What an optimal T2′ certificate looks like

Example 1: Fe(NH)(CH₃) with its C–H7 bond stretched to 1.25 Å (sextet), in 6-31G

Fe(NH)(CH₃), linear at the metal, with its C–H7 bond stretched from 1.10 to 1.25 Å. Its nuclei are fixed at these points, in Å:
Fe 0.003 0.113 0
N −0.007 1.763 0
H3 −0.013 2.783 0
C 0.014 −1.877 0
H5 0.533 −2.25 0.895
H6 0.533 −2.25 −0.895
H7 −1.158 −2.311 0
We keep 21 electrons in 42 localized ROHF/6-31G orbitals of the sextet, and freeze 22 core electrons. Filled in Hartree–Fock: 1 = dxz(Fe), 2 = σ(Fe–N), 3 = σ(Fe–C), 4 = pz(N), 5 = σ(N–H3), 6 = σ(C–H5), 7 = σ(C–H6), 8 = σ(C–H7). Half filled: 9 = dxy(Fe), 10 = d(Fe), 11 = dyz(Fe), 12 = d′(Fe), 13 = p(N). Empty: 14 = σ*(Fe–C), 15 = σ*(N–H3), 16 = σ*(C–H5), 17 = σ*(C–H6), 18 = σ*(C–H7). Outer (empty, and beyond the valence shells): 19–30 = s, px, py, pz, px′, py′, pz′, dxy, dyz, dz², dxz, dx²−y² on Fe; 31–34 = s, px, py, pz on N; 35 = s on H3; 36–39 = s, px, py, pz on C; 40 = s on H5; 41 = s on H6; 42 = s on H7.

H is the Hamiltonian in these orbitals, defined by its integrals rounded to doubles, and E₀ is its lowest sextet energy, in this finite basis and not the continuum. Energies are in millihartree, measured from the Hartree–Fock energy, rounded to −1356.77663 hartree. Hartree–Fock means the solution that our iterations reach, which need not be the lowest. Bounds are proved, rounding errors included, and other numbers are only computed. The bounds are rounded outwards, and the windows between them come from the printed numbers. A solve can stop short of its optimum, usually by under 0.1 millihartree, so two solves of the same program can differ slightly.

A lower bound L comes from a semidefinite program that writes H − L as a sum of squares, plus terms that vanish at this electron number and spin. The P, Q and G conditions supply the squares O†O in which O is a sum of terms a_p a_q (P), of terms a†_p a†_q (Q), or of terms a†_p a_q and a constant (G). The T2′ condition supplies (C + u)†(C + u) + (C + v)(C + v)†, whose three-body parts cancel. Here C is a sum of cubic terms a†_p a_q a_r, and u and v are sums of single annihilators. We take the state with S_z = S, and use the terms of T2′ that change S_z by ½. The dual program minimizes the energy over one- and two-electron density matrices that give the vanishing terms a zero mean and no allowed square a negative one. No real state need have these relaxed density matrices. A square's mean is a quadratic form in its coefficients, so each condition says that this form's matrix has no negative eigenvalue. To write it, we normal-order the terms with respect to Hartree–Fock, and count distinct products of spin-orbital operators as orthonormal.

An upper bound comes from a trial state, for which we try two or more choices of orbitals and starting point, suggested by a rough solve with T2′, and keep the most promising. Apart from the bound, we compute the state's second-order perturbation correction, from a random sample of its terms if there are too many to sum. After the rough solve, each solve starts near the trial state's density matrices or from an earlier solution, so a relaxed value that hardly affects the lower bound can stay too close to the trial state's.

A selected-CI trial state of about 1 million determinants in localized orbitals gives E₀ ≤ −359.5, and second-order perturbation theory would lower its energy by 11.5. P, Q and G give E₀ ≥ −496.4, so the window between the bounds is 136.9 wide. Adding T2′ gives E₀ ≥ −383.9, a window of 24.4.

Where the energy is. The pair energy of two occupied orbitals is the mean of the terms of H that move an electron from each into the empty orbitals.
pair (a selection) | in the trial state | relaxed, with P, Q and G | relaxed, with T2′ too
2,2: σ(Fe–N), σ(Fe–N) | −7.0 | −12.3 | −7.9
2,4: σ(Fe–N), pz(N) | −9.3 | −13.7 | −10.5
2,13: σ(Fe–N), p(N) | −8.6 | −12.8 | −9.8
3,3: σ(Fe–C), σ(Fe–C) | −10.9 | −16.2 | −12.0
3,6: σ(Fe–C), σ(C–H5) | −7.8 | −12.0 | −9.4
3,8: σ(Fe–C), σ(C–H7) | −8.3 | −12.5 | −9.9
4,5: pz(N), σ(N–H3) | −9.1 | −12.2 | −10.1
5,5: σ(N–H3), σ(N–H3) | −17.9 | −23.5 | −18.6
7,7: σ(C–H6), σ(C–H6) | −17.1 | −23.0 | −18.0
8,8: σ(C–H7), σ(C–H7) | −20.0 | −25.2 | −20.8

Where the slack is. The certificate isn't unique, since a conserved quantity such as N̂ times an annihilator can be moved between C and u and v. We move all of those out of C, which makes its coefficients traceless. A block's weight is the sum of its squared coefficients, its rank counts its orthogonal squares that weigh over 1 millihartree, and its slack is the mean of its squares in the trial state. The slacks add up to the window, apart from rounding. With T2′, the ranks can depend on how many squares our solver starts with, and need not be what the optimum requires. With P, Q and G alone:
block | rank | weight | slack
same-spin P | 769 | 39000 | 9.68
opposite-spin P | 883 | 49000 | 19.01
same-spin Q | 12 | 160 | 0.43
opposite-spin Q | 42 | 1900 | 8.01
spin-conserving G | 524 | 54000 | 86.75
spin-flip G | 395 | 15000 | 12.96
With T2′:
block | rank | weight | slack
same-spin P | 274 | 7100 | 0.05
opposite-spin P | 300 | 15000 | 0.42
same-spin Q | 6 | 46 | 0.00
opposite-spin Q | 5 | 240 | 0.12
spin-conserving G | 48 | 3500 | 2.27
spin-flip G | 57 | 820 | 0.01
T2′ | 91 | 64000 | 21.41

Dressed annihilators. The Hartree–Fock state is annihilated by a_s if s is empty and by a†_s if s is filled. So call a_s the leading term of s, in u if s is empty and in v if it is filled. Let Z be the Gram matrix of the T2′ squares' coefficients, and let W be its block on the leading terms. Column s of Z W⁻¹ defines a square τ_s with the coefficient 1 on the leading term of s and 0 on the other leading terms. Here W is nearly singular, so in forming the τ_s we don't count the leading terms of 14↑, 20↑, 22↑, 1↓, 10↓ and 13↓. With no repulsion, W could be f − μ on the empty orbitals and μ − f on the filled ones, for the Fock matrix f and a Fermi level μ. The table compares them, for the valence orbitals and one outer orbital of each type. It then gives, in thousandths, the trial state's mean of the leading term's square alone (n_s or 1 − n_s, for one spin), its mean of τ_s, and the mean of τ_s at the relaxed density matrices of P, Q and G, where a negative value is a violation. We start the solver with each W_ss near |f_ss − μ|. We stop it once the bound has settled, so a W_ss that hardly affects the bound can still be well off its optimal value.
orbital (a selection) | f_ss | W_ss | leading term alone | τ_s | τ_s, relaxed
1↑ dxz(Fe) | −569 | 268 | 6.3 | 0.56 | −8.1
1↓ dxz(Fe) | −441 | 1 | 998.8 | – | –
2↑ σ(Fe–N) | −915 | 578 | 12.3 | 1.18 | −8.4
2↓ σ(Fe–N) | −786 | 382 | 16.3 | 1.60 | −12.8
3↑ σ(Fe–C) | −447 | 248 | 20.8 | 3.41 | −17.5
3↓ σ(Fe–C) | −422 | 93 | 20.0 | 7.65 | 7.5
4↑ pz(N) | −448 | 203 | 20.6 | 2.97 | −12.4
4↓ pz(N) | −382 | 30 | 259.2 | 7.33 | −1.0
5↑ σ(N–H3) | −811 | 537 | 13.6 | 0.96 | −7.4
5↓ σ(N–H3) | −756 | 377 | 18.0 | 1.25 | −9.1
6↑ σ(C–H5) | −627 | 417 | 12.8 | 1.35 | −8.9
6↓ σ(C–H5) | −624 | 282 | 13.1 | 1.78 | −7.3
7↑ σ(C–H6) | −627 | 417 | 12.8 | 1.35 | −8.9
7↓ σ(C–H6) | −624 | 282 | 13.1 | 1.78 | −7.3
8↑ σ(C–H7) | −552 | 358 | 17.4 | 1.51 | −10.1
8↓ σ(C–H7) | −549 | 226 | 18.0 | 2.12 | −8.3
9↑ dxy(Fe) | −647 | 296 | 6.3 | 1.15 | −5.6
9↓ dxy(Fe) | 386 | 96 | 448.5 | 3.96 | −29.2
10↑ d(Fe) | −554 | 276 | 16.7 | 1.81 | −14.8
10↓ d(Fe) | 307 | 38 | 15.3 | – | –
11↑ dyz(Fe) | −600 | 250 | 7.4 | 1.56 | −4.3
11↓ dyz(Fe) | 395 | 116 | 246.9 | 3.10 | −21.9
12↑ d′(Fe) | −615 | 277 | 5.3 | 0.57 | −7.9
12↓ d′(Fe) | 419 | 21 | 1.3 | 8.56 | 21.8
13↑ p(N) | −477 | 210 | 27.2 | 2.85 | −8.9
13↓ p(N) | 164 | 28 | 536.1 | – | –
14↑ σ*(Fe–C) | 261 | 109 | 33.7 | – | –
14↓ σ*(Fe–C) | 342 | 283 | 10.4 | 1.53 | −17.0
15↑ σ*(N–H3) | 612 | 383 | 12.1 | 0.86 | −6.8
15↓ σ*(N–H3) | 644 | 543 | 11.5 | 0.60 | −3.8
16↑ σ*(C–H5) | 667 | 428 | 10.4 | 0.91 | −5.0
16↓ σ*(C–H5) | 670 | 566 | 10.4 | 0.75 | −4.2
17↑ σ*(C–H6) | 667 | 429 | 10.4 | 0.91 | −5.0
17↓ σ*(C–H6) | 670 | 566 | 10.4 | 0.75 | −4.2
18↑ σ*(C–H7) | 526 | 294 | 15.5 | 1.18 | −6.4
18↓ σ*(C–H7) | 529 | 435 | 15.4 | 0.93 | −5.2
19↑ outer s(Fe) | 356 | 246 | 2.1 | 1.66 | −7.9
20↑ outer px(Fe) | 272 | 121 | 18.5 | – | –
26↑ outer dxy(Fe) | 1827 | 1490 | 4.9 | 0.28 | −2.8
31↑ outer s(N) | 1386 | 1122 | 2.5 | 0.31 | −0.8
32↑ outer px(N) | 966 | 732 | 8.8 | 0.41 | −1.5
35↑ outer s(H3) | 925 | 689 | 1.0 | 0.27 | −0.3
36↑ outer s(C) | 1424 | 1168 | 1.1 | 0.27 | −0.5
37↑ outer px(C) | 877 | 665 | 2.3 | 0.43 | −1.4

Off the diagonal, for spin up:
orbitals (a selection) | f_st | W_st
2,5 (occupied) | −220 | 174
6,7 (occupied) | −114 | 99
4,11 (occupied) | −112 | 87
7,8 (occupied) | −96 | 83
21,24 (empty) | −619 | −543
21,31 (empty) | −420 | −392
15,35 (empty) | 400 | 324
17,41 (empty) | 395 | 327

Double excitations. If the state has the amplitude t on the excitation i↑ j↓ → a↑ b↓, then to first order τ_a needs the term −t a†_b↓ a_j↓ a_i↑ and τ_i the term t a†_j↓ a_b↓ a_a↑, in order to vanish on it. First-order perturbation theory with the diagonal of f gives t = −(ai|bj)/Δ, where Δ = f_aa + f_bb − f_ii − f_jj. The trial state's counterpart is ⟨a†_a↑ a†_b↓ a_j↓ a_i↑⟩.
i,j → a,b (a selection) | (ai|bj) | Δ | first-order t | trial state | coefficient in τ_a | in τ_i
2,2 → 14,14: σ(Fe–N), σ(Fe–N) → σ*(Fe–C), σ*(Fe–C) | 42 | 2304 | −0.018 | −0.019 | – | −0.022
3,3 → 14,14: σ(Fe–C), σ(Fe–C) → σ*(Fe–C), σ*(Fe–C) | 55 | 1472 | −0.037 | −0.047 | – | −0.050
3,3 → 14,38: σ(Fe–C), σ(Fe–C) → σ*(Fe–C), outer py(C) | 42 | 2050 | −0.020 | −0.023 | – | −0.018
3,3 → 38,38: σ(Fe–C), σ(Fe–C) → outer py(C), outer py(C) | 62 | 2707 | −0.023 | −0.022 | 0.029 | −0.013
3,4 → 14,11: σ(Fe–C), pz(N) → σ*(Fe–C), dyz(Fe) | 5 | 1485 | −0.003 | 0.023 | – | −0.005
3,8 → 14,18: σ(Fe–C), σ(C–H7) → σ*(Fe–C), σ*(C–H7) | −36 | 1786 | 0.020 | 0.021 | – | 0.020
4,4 → 22,11: pz(N), pz(N) → outer pz(Fe), dyz(Fe) | 19 | 1508 | −0.013 | −0.021 | – | −0.022
4,4 → 34,11: pz(N), pz(N) → outer pz(N), dyz(Fe) | 24 | 2246 | −0.011 | −0.024 | 0.013 | −0.027
4,4 → 34,34: pz(N), pz(N) → outer pz(N), outer pz(N) | 125 | 2896 | −0.043 | −0.032 | 0.050 | −0.051
4,5 → 34,15: pz(N), σ(N–H3) → outer pz(N), σ*(N–H3) | −83 | 2869 | 0.029 | 0.029 | −0.029 | 0.032
5,5 → 15,15: σ(N–H3), σ(N–H3) → σ*(N–H3), σ*(N–H3) | 174 | 2823 | −0.062 | −0.079 | 0.071 | −0.070
5,5 → 35,35: σ(N–H3), σ(N–H3) → outer s(H3), outer s(H3) | 71 | 3423 | −0.021 | −0.021 | 0.023 | −0.019
7,7 → 17,17: σ(C–H6), σ(C–H6) → σ*(C–H6), σ*(C–H6) | 155 | 2588 | −0.060 | −0.081 | 0.074 | −0.069
7,7 → 41,41: σ(C–H6), σ(C–H6) → outer s(H6), outer s(H6) | 76 | 3147 | −0.024 | −0.026 | 0.025 | −0.022
8,8 → 18,18: σ(C–H7), σ(C–H7) → σ*(C–H7), σ*(C–H7) | 156 | 2156 | −0.072 | −0.103 | 0.092 | −0.091
8,8 → 42,42: σ(C–H7), σ(C–H7) → outer s(H7), outer s(H7) | 75 | 3038 | −0.025 | −0.025 | 0.025 | −0.021
10,2 → 14,10: d(Fe), σ(Fe–N) → σ*(Fe–C), d(Fe) | 22 | 1908 | −0.012 | −0.022 | – | −0.015
10,3 → 14,10: d(Fe), σ(Fe–C) → σ*(Fe–C), d(Fe) | 21 | 1544 | −0.014 | −0.035 | – | −0.022
10,4 → 14,11: d(Fe), pz(N) → σ*(Fe–C), dyz(Fe) | −22 | 1592 | 0.014 | 0.056 | – | 0.025
11,4 → 27,11: dyz(Fe), pz(N) → outer dyz(Fe), dyz(Fe) | −36 | 3214 | 0.011 | 0.020 | −0.013 | 0.013
13,4 → 32,34: p(N), pz(N) → outer px(N), outer pz(N) | 100 | 2870 | −0.035 | −0.022 | 0.037 | −0.035
13,5 → 32,15: p(N), σ(N–H3) → outer px(N), σ*(N–H3) | −86 | 2843 | 0.030 | 0.029 | −0.031 | 0.029

Other terms. These are the largest coefficients of a†_p↓ a_q↓ a_r↑ in some of the τ_s for spin up. Before each we give the integral (sr|pq), to which its product with a†_s contributes.

τ_1, led by dxz(Fe):
p,q,r | (sr|pq) | coefficient
1,1,1: dxz(Fe), dxz(Fe), dxz(Fe) | 909 | −0.13
29,29,1: outer dxz(Fe), outer dxz(Fe), dxz(Fe) | 736 | −0.13
12,12,1: d′(Fe), d′(Fe), dxz(Fe) | 878 | −0.12
29,1,29: outer dxz(Fe), dxz(Fe), outer dxz(Fe) | 163 | −0.11
28,12,29: outer dz²(Fe), d′(Fe), outer dxz(Fe) | 127 | −0.10
32,1,32: outer px(N), dxz(Fe), outer px(N) | 0 | 0.08
34,1,34: outer pz(N), dxz(Fe), outer pz(N) | 0 | 0.08
26,9,29: outer dxy(Fe), dxy(Fe), outer dxz(Fe) | 128 | −0.07

τ_4, led by pz(N):
p,q,r | (sr|pq) | coefficient
4,4,4: pz(N), pz(N), pz(N) | 582 | −0.25
34,4,34: outer pz(N), pz(N), outer pz(N) | 125 | −0.22
2,4,2: σ(Fe–N), pz(N), σ(Fe–N) | 95 | −0.19
31,4,31: outer s(N), pz(N), outer s(N) | 33 | −0.19
34,34,4: outer pz(N), outer pz(N), pz(N) | 552 | −0.18
31,31,4: outer s(N), outer s(N), pz(N) | 476 | −0.16
2,2,4: σ(Fe–N), σ(Fe–N), pz(N) | 584 | −0.15
5,5,4: σ(N–H3), σ(N–H3), pz(N) | 518 | −0.14

τ_10, led by d(Fe):
p,q,r | (sr|pq) | coefficient
10,10,10: d(Fe), d(Fe), d(Fe) | 775 | −0.15
9,9,10: dxy(Fe), dxy(Fe), d(Fe) | 806 | −0.13
10,10,14: d(Fe), d(Fe), σ*(Fe–C) | −150 | 0.12
9,9,14: dxy(Fe), dxy(Fe), σ*(Fe–C) | −161 | 0.12
1,1,10: dxz(Fe), dxz(Fe), d(Fe) | 768 | −0.12
11,11,10: dyz(Fe), dyz(Fe), d(Fe) | 787 | −0.12
12,12,10: d′(Fe), d′(Fe), d(Fe) | 774 | −0.12
11,11,14: dyz(Fe), dyz(Fe), σ*(Fe–C) | −157 | 0.11

τ_13, led by p(N):
p,q,r | (sr|pq) | coefficient
13,13,13: p(N), p(N), p(N) | 632 | −0.25
32,13,32: outer px(N), p(N), outer px(N) | 133 | −0.22
32,32,13: outer px(N), outer px(N), p(N) | 567 | −0.18
31,13,31: outer s(N), p(N), outer s(N) | 34 | −0.18
2,13,2: σ(Fe–N), p(N), σ(Fe–N) | 98 | −0.18
31,31,13: outer s(N), outer s(N), p(N) | 492 | −0.16
2,2,13: σ(Fe–N), σ(Fe–N), p(N) | 601 | −0.15
5,5,13: σ(N–H3), σ(N–H3), p(N) | 544 | −0.14

How the squares rebuild H. The term a†_s↑ a†_p↓ a_q↓ a_r↑ has the coefficient (sr|pq) in H. The T2′ squares supply it through products of a cubic term with a single operator from u or v, which can carry any of the four indices, and through products of two cubic terms. Up to rounding, the parts in each row add up to the integral.
integral (a selection) | value | single s | single r | single p | single q | two cubic terms | P | Q and G
(1,29|1,29) | 163 | 10 | 56 | 0 | 60 | 15 | 6 | 16
(1,29|9,26) | 128 | 9 | 41 | 0 | 45 | 14 | 1 | 17
(1,29|11,27) | 127 | 9 | 41 | 0 | 45 | 15 | 1 | 16
(2,4|2,4) | 95 | 33 | 5 | 38 | 3 | 4 | 0 | 12
(2,13|2,13) | 98 | 35 | 5 | 39 | 4 | 4 | 0 | 11
(2,13|31,32) | 70 | 23 | 9 | 6 | 15 | 14 | 1 | 3
(5,15|5,15) | 174 | 36 | 32 | 25 | 43 | 2 | 14 | 21
(9,26|9,26) | 153 | 10 | 53 | 0 | 57 | 13 | 3 | 17
(11,27|11,27) | 152 | 10 | 53 | 0 | 56 | 13 | 3 | 17
(15,35|15,35) | 90 | −6 | −4 | −5 | −10 | −11 | 124 | 1
(18,42|18,42) | 83 | −1 | −11 | 0 | 1 | −14 | 109 | −1

Example 2: the radical BHN (SMILES [B]=N) with its B–N bond stretched to 1.45 Å, in 6-31G

The definitions and methods carry over from above, with every symbol now referring to this example.

The radical BHN (SMILES [B]=N), with its B–N bond stretched from 1.24 to 1.45 Å. Its nuclei are fixed at these points, in Å:
B 0 0 0.969
N 0 0 −0.481
H 0 0 −1.474
We keep 9 electrons in 18 delocalized ROHF/6-31G orbitals of the doublet, and freeze 4 core electrons. They are named by their main parts. Filled in Hartree–Fock: 1 = σ(B–N) + σ(N–H), 2 = σ(B–N) − σ(N–H), 3 = πx(B–N), 4 = πy(B–N). Half filled: 5 = sp(B). Empty: 6 = πx*(B–N), 7 = πy*(B–N), 8 = σ*(B–N) − σ*(N–H), 9 = σ*(B–N) + σ*(N–H). Outer (empty, and beyond the valence shells): 10–13 = s, px, py, pz on B; 14–17 = s, px, py, pz on N; 18 = s on H.

H is the Hamiltonian in these orbitals, defined by its integrals rounded to doubles, and E₀ is its lowest doublet energy, in this finite basis and not the continuum. Energies are in millihartree, measured from the Hartree–Fock energy, rounded to −79.55898 hartree.

A selected-CI trial state of about 1 million determinants in natural orbitals gives E₀ ≤ −200.4, and second-order perturbation theory would lower its energy by less than 0.01. P, Q and G give E₀ ≥ −239.4, so the window between the bounds is 39.0 wide. Adding T2′ gives E₀ ≥ −202.3, a window of 1.9.

Where the energy is.
pair (a selection) | in the trial state | relaxed, with P, Q and G | relaxed, with T2′ too
1,1 | −6.5 | −8.6 | −6.6
1,2 | −13.2 | −17.6 | −13.3
1,4 | −13.3 | −17.1 | −13.4
1,5 | −0.9 | −1.2 | −0.9
2,2 | −12.9 | −16.7 | −13.0
2,3 | −16.7 | −18.7 | −16.7
2,5 | −3.0 | −5.2 | −3.1
3,4 | −30.9 | −33.4 | −31.0
3,5 | −3.7 | −4.3 | −3.7
4,4 | −20.1 | −21.7 | −20.2
5,5 | 0.0 | −3.3 | −0.1

Where the slack is. With P, Q and G alone:
block | rank | weight | slack
same-spin P | 153 | 15000 | 2.80
opposite-spin P | 174 | 21000 | 6.12
same-spin Q | 2 | 92 | 0.37
opposite-spin Q | 7 | 550 | 1.90
spin-conserving G | 97 | 19000 | 23.30
spin-flip G | 67 | 5000 | 4.42
With T2′:
block | rank | weight | slack
same-spin P | 71 | 2300 | 0.01
opposite-spin P | 86 | 5900 | 0.05
same-spin Q | 0 | under 1 | 0.00
opposite-spin Q | 3 | 100 | 0.03
spin-conserving G | 15 | 1400 | 0.17
spin-flip G | 11 | 240 | 0.01
T2′ | 46 | 22000 | 1.56

Dressed annihilators. Here W is nearly singular, so in forming the τ_s we don't count the leading terms of 3↓, 4↓ and 5↓.
orbital (a selection) | f_ss | W_ss | leading term alone | τ_s | τ_s, relaxed
1↑ | −1066 | 633 | 11.8 | 0.20 | −7.2
1↓ | −1056 | 547 | 12.1 | 0.22 | −7.8
2↑ | −703 | 340 | 17.1 | 0.21 | −9.0
2↓ | −685 | 264 | 22.0 | 0.39 | −10.8
3↑ | −388 | 92 | 59.1 | 1.10 | −11.6
3↓ | −376 | 5 | 56.4 | – | –
4↑ | −388 | 92 | 59.1 | 1.10 | −11.7
4↓ | −376 | 5 | 56.4 | – | –
5↑ | −505 | 137 | 34.2 | 0.84 | −6.0
5↓ | 45 | 10 | 31.1 | – | –
6↑ | 164 | 94 | 66.5 | 1.07 | −21.9
6↓ | 220 | 185 | 37.1 | 0.47 | −11.1
7↑ | 164 | 94 | 66.5 | 1.08 | −21.9
7↓ | 220 | 184 | 37.1 | 0.47 | −11.1
8↑ | 443 | 327 | 16.0 | 0.32 | −4.7
8↓ | 465 | 379 | 14.2 | 0.17 | −4.0
9↑ | 844 | 644 | 11.3 | 0.09 | −3.3
9↓ | 867 | 698 | 10.4 | 0.07 | −2.4
10↑ | 597 | 510 | 2.8 | 0.05 | −0.1
11↑ | 590 | 508 | 1.3 | 0.03 | −0.1
14↑ | 1403 | 1200 | 1.6 | 0.02 | −0.4
15↑ | 1013 | 815 | 5.1 | 0.05 | −1.0
18↑ | 834 | 688 | 1.2 | 0.03 | −0.1

Off the diagonal, for spin up:
orbitals (a selection) | f_st | W_st
2,5 (occupied) | −34 | 25
9,18 (empty) | 345 | 279
8,14 (empty) | 271 | 215
8,18 (empty) | −222 | −173
17,18 (empty) | −166 | −155

Double excitations.
i,j → a,b (a selection) | (ai|bj) | Δ | first-order t | trial state | coefficient in τ_a | in τ_i
1,1 → 8,8 | 81 | 3030 | −0.027 | −0.030 | 0.015 | −0.033
1,2 → 8,9 | 90 | 3061 | −0.029 | −0.033 | 0.025 | −0.031
1,4 → 7,8 | 28 | 2071 | −0.014 | −0.028 | 0.028 | −0.025
1,4 → 8,7 | 69 | 2105 | −0.033 | −0.032 | 0.024 | −0.038
2,1 → 9,8 | 90 | 3068 | −0.029 | −0.033 | 0.030 | −0.031
2,2 → 8,8 | 73 | 2296 | −0.032 | −0.040 | 0.040 | −0.044
2,2 → 9,9 | 124 | 3099 | −0.040 | −0.045 | 0.043 | −0.037
2,4 → 9,7 | 75 | 2143 | −0.035 | −0.030 | 0.032 | −0.029
3,1 → 6,8 | 69 | 2073 | −0.033 | −0.036 | 0.039 | −0.048
3,3 → 6,6 | 114 | 1148 | −0.099 | −0.128 | 0.162 | −0.155
3,4 → 6,7 | 92 | 1148 | −0.080 | −0.082 | 0.122 | −0.115
4,2 → 7,5 | 35 | 1282 | −0.027 | −0.033 | 0.046 | −0.045
4,2 → 7,9 | 75 | 2104 | −0.036 | −0.035 | 0.045 | −0.042
4,3 → 6,7 | 11 | 1148 | −0.010 | −0.037 | 0.031 | −0.025
5,3 → 6,5 | 22 | 1090 | −0.020 | −0.102 | 0.089 | −0.069

Other terms.

τ_2:
p,q,r | (sr|pq) | coefficient
18,18,8 | −93 | 0.16
18,8,18 | −44 | 0.16
8,9,1 | 122 | −0.12
9,8,8 | 70 | −0.11
18,18,1 | −114 | 0.11
18,18,9 | 23 | −0.10
1,2,1 | 147 | −0.10
14,17,1 | 67 | −0.09

τ_3:
p,q,r | (sr|pq) | coefficient
1,3,1 | 92 | −0.26
6,6,6 | 7 | −0.23
5,5,6 | 75 | −0.21
11,11,6 | 63 | −0.19
15,15,6 | −124 | 0.19
14,3,14 | 26 | −0.18
8,15,1 | 44 | −0.17
6,5,5 | 22 | −0.16

τ_5:
p,q,r | (sr|pq) | coefficient
6,5,6 | 56 | −0.31
7,5,7 | 56 | −0.31
5,5,5 | 550 | −0.30
10,10,5 | 383 | −0.22
10,5,10 | 48 | −0.22
10,13,5 | 68 | −0.21
5,5,8 | −52 | 0.17
8,9,8 | −18 | 0.17

How the squares rebuild H.
integral (a selection) | value | single s | single r | single p | single q | two cubic terms | P | Q and G
(1,2|1,2) | 147 | 35 | 14 | 34 | 13 | 21 | 1 | 30
(1,2|8,9) | 122 | 34 | 13 | 5 | 34 | 32 | 1 | 2
(1,2|14,17) | 67 | 35 | 2 | 1 | 4 | 25 | 0 | −2
(1,3|1,3) | 92 | 43 | 3 | 28 | 1 | 7 | 0 | 10
(2,8|9,8) | 70 | 34 | 6 | 3 | 6 | 11 | 5 | 4
(2,9|2,9) | 124 | 13 | 29 | 9 | 31 | 12 | 10 | 20
(2,9|17,9) | −77 | −2 | 6 | −8 | 4 | −32 | −8 | −37
(4,7|4,7) | 114 | 16 | 16 | 1 | 25 | 40 | 4 | 11
(5,6|10,11) | 49 | 17 | 4 | 1 | 6 | 5 | 15 | 1
(6,11|6,11) | 69 | −1 | 34 | 0 | 23 | 2 | 9 | 2
(8,9|8,9) | 131 | −2 | 17 | 0 | 25 | 36 | 53 | 2